Pairing of 7 active spin-½ fermions in an evenly spaced ladder of 4-fold levels: quasi-spin bounds

The model keeps four levels at ε = 0, 1, 2, 3 (in model units), with room for 2, 2, 2, 2 time-reversed pairs. Of the 7 spin-½ fermions, one in level 4 stays unpaired (seniority 1), and its fixed energy 3 is left out. With p_j pairs in level j, and S₊ = Σ S_j₊ creating a pair in any state,
H = 2 p₂ + 4 p₃ + 6 p₄ − G S₊S₋, G = 0.6.
Bound the lowest energy E in this sector.

Bounds are rounded outwards (lower ones down, upper ones up), and the terms that go into them to the safe side. Gaps come from the printed numbers, unless stated otherwise.

Blocking leaves Ω = 2, 2, 2, 1 places for 3 pairs. The levels are quasi-spins 1, 1, 1, 1/2, with S_j₊S_j₋ = p_j(Ω_j − p_j + 1). The Fermi sea p = (2, 1, 0, 0) gives E ≤ 2 − 0.6·(2·1 + 1·2) = −0.4. The total quasi-spin is ≤ 7/2, so its Casimir gives S₊S₋ ≤ 3·5 = 15 and E ≥ 2 − 0.6·15 = −7. The state φ that attains 15 fills each level to 3/7, and has energy (3/7)·18 − 9 ≤ −1.285.

Cauchy–Schwarz. With weights w = 0.31, 0.31, 0.28, 0.1 of sum 1, S₊S₋ ≤ Σ S_j₊S_j₋/w_j, so H ≥ Σ f_j(p_j) with convex f_j:
f₁ = −(0.6/0.31) p(3 − p), increments −3.871, 0
f₂ = 2 p − (0.6/0.31) p(3 − p), increments −1.871, 2.000
f₃ = 4 p − (0.6/0.28) p(3 − p), increments −0.286, 4.000
f₄ = 6 p − (0.6/0.1) p(2 − p), increments 0
The 3 smallest increments end at −0.286 (next: 0) and give p = (1, 1, 1, 0), so E ≥ −3.871 − 1.871 − 0.2858 + 0 ≥ −6.028.

Pair vibrations (RPA). Close the lowest level, with two pairs and energy 0. Let b = S_j₋/√Ω_j above and S_j₊/√Ω_j below. Then b†b is at most the number of excitations and [b, b†] ≤ 1, so Bogoliubov's sum of squares for true bosons, if stable, still bounds H from below. Give the bosons the coupling 0.19, and bound the other 0.41 of G by the Casimir. The modes solve
2/z + 2/(2 − z) + 2/(4 − z) + 1/(6 − z) = 1/0.19.
At z = 1.2716 the left side is at most 1.57283 + 2.74575 + 0.73304 + 0.21149 < 1/0.19, so this chemical potential is stable, and the root below that is ≤ 0.6746. Its shift from the closed level gives the zero-point energy, and the extra pair counts at the chemical potential, so E ≥ 0 + 1.2716 − (0.6746 − 0) − 0.41·15 ≥ −5.553.

Two-level pieces. Write H as a sum of three pieces, each with one step of the spectrum and a share of G, so that E is at least the sum of their minima. With q pairs above level k, a piece is tridiagonal in q, for two quasi-spins that Perron–Frobenius makes maximal.
k | piece | quasi-spins | q | lowest ≥
1 | 2 q − 0.276 S₊S₋ | 1, 5/2 | 1 to 3 | −0.6913
2 | 2 q − 0.294 S₊S₋ | 2, 3/2 | 0 to 3 | −2.7355
3 | 2 q − 0.03 S₊S₋ | 3, 1/2 | 0 to 1 | −0.3654
Piece 1 has diagonal (0.068, 1.24, 3.516) and off-diagonal −0.276·(4, √18). Shifted by 0.6913, its pivots are 0.759, 0.326, 0.0028 > 0.
Piece 2 has diagonal (−1.764, −0.646, 1.648, 5.118) and off-diagonal −0.294·(√18, √24, √12). Shifted by 2.7355, its pivots are 0.972, 0.488, 0.133, 0.033 > 0.
Piece 3 has diagonal (−0.36, 1.67) and off-diagonal −0.03·(√12). Shifted by 0.3654, its pivots are 0.00540, 0.035 > 0.
Summing all three, E ≥ −3.793.

Barta. No off-diagonal element of H is positive, so E is at least the least local energy Hψ/ψ of any ψ > 0. With the amplitude Π x_j^p_j on each placement of the 3 pairs, Hψ/ψ = Σ 2ε_j p_j − G[3 + (Σ p_j/x_j)(Σ (Ω_j − p_j) x_j)]. For x = 1, 0.57, 0.4, 0.3, the five lowest of the 13 fillings p and the highest are
(2, 1, 0, 0): 2 − 0.6·(3 + 3.7544·1.67) ≥ −3.562
(0, 2, 1, 0): 8 − 0.6·(3 + 6.0088·2.7) ≥ −3.535
(0, 0, 2, 1): 14 − 0.6·(3 + (25/3)·3.14) ≥ −3.500
(1, 2, 0, 0): 4 − 0.6·(3 + 4.5088·2.1) ≥ −3.482
(0, 1, 2, 0): 10 − 0.6·(3 + 6.7544·2.87) ≥ −3.432
(2, 0, 0, 1): 6 − 0.6·(3 + (16/3)·1.94) ≥ −2.008
So E ≥ −3.562.

The projected BCS state (S₁₊ + 0.6 S₂₊ + 0.37 S₃₊ + 0.26 S₄₊)³|blocked⟩/3! has a squared norm of about 1.96, the t³ coefficient of (1 + t)² (1 + 0.36 t)² (1 + 0.1369 t)² (1 + 0.0676 t). It has ⟨p⟩ ≈ 1.50, 0.942, 0.438, 0.115 and, from unrounded values, Σ 2ε_j⟨p_j⟩ ≤ 4.32665 and ⟨S₊S₋⟩ ≥ 12.43205, so E ≤ 4.32665 − 0.6·12.43205 ≤ −3.1325. Barta's least and greatest local energies Hψ/ψ for a converged ψ > 0 (13 components, 10 ms) give −3.1403 ≤ E ≤ −3.1402, with ⟨p⟩ ≈ 1.51, 0.951, 0.426, 0.111. That upper bound is a gain of 2.7402 on the sea, of which this projected state misses 0.28%.

The column G = 0.6 gives the gap from each lower bound above to −3.1402, as a share of that gain. The other two use their own gains, and retuned, unrounded bounds.
method | G = 0.15 | G = 0.6 | G = 2.4 | time
Casimir | 971% | 141% | 25% | <1 ms
Cauchy–Schwarz | 419% | 105% | 69% | 50 ms
bosons | 89% | 88% | 18% | 80 ms
two-level pieces | 208% | 24% | 1.3% | 30 ms
Barta | 105% | 15% | 0.79% | 20 ms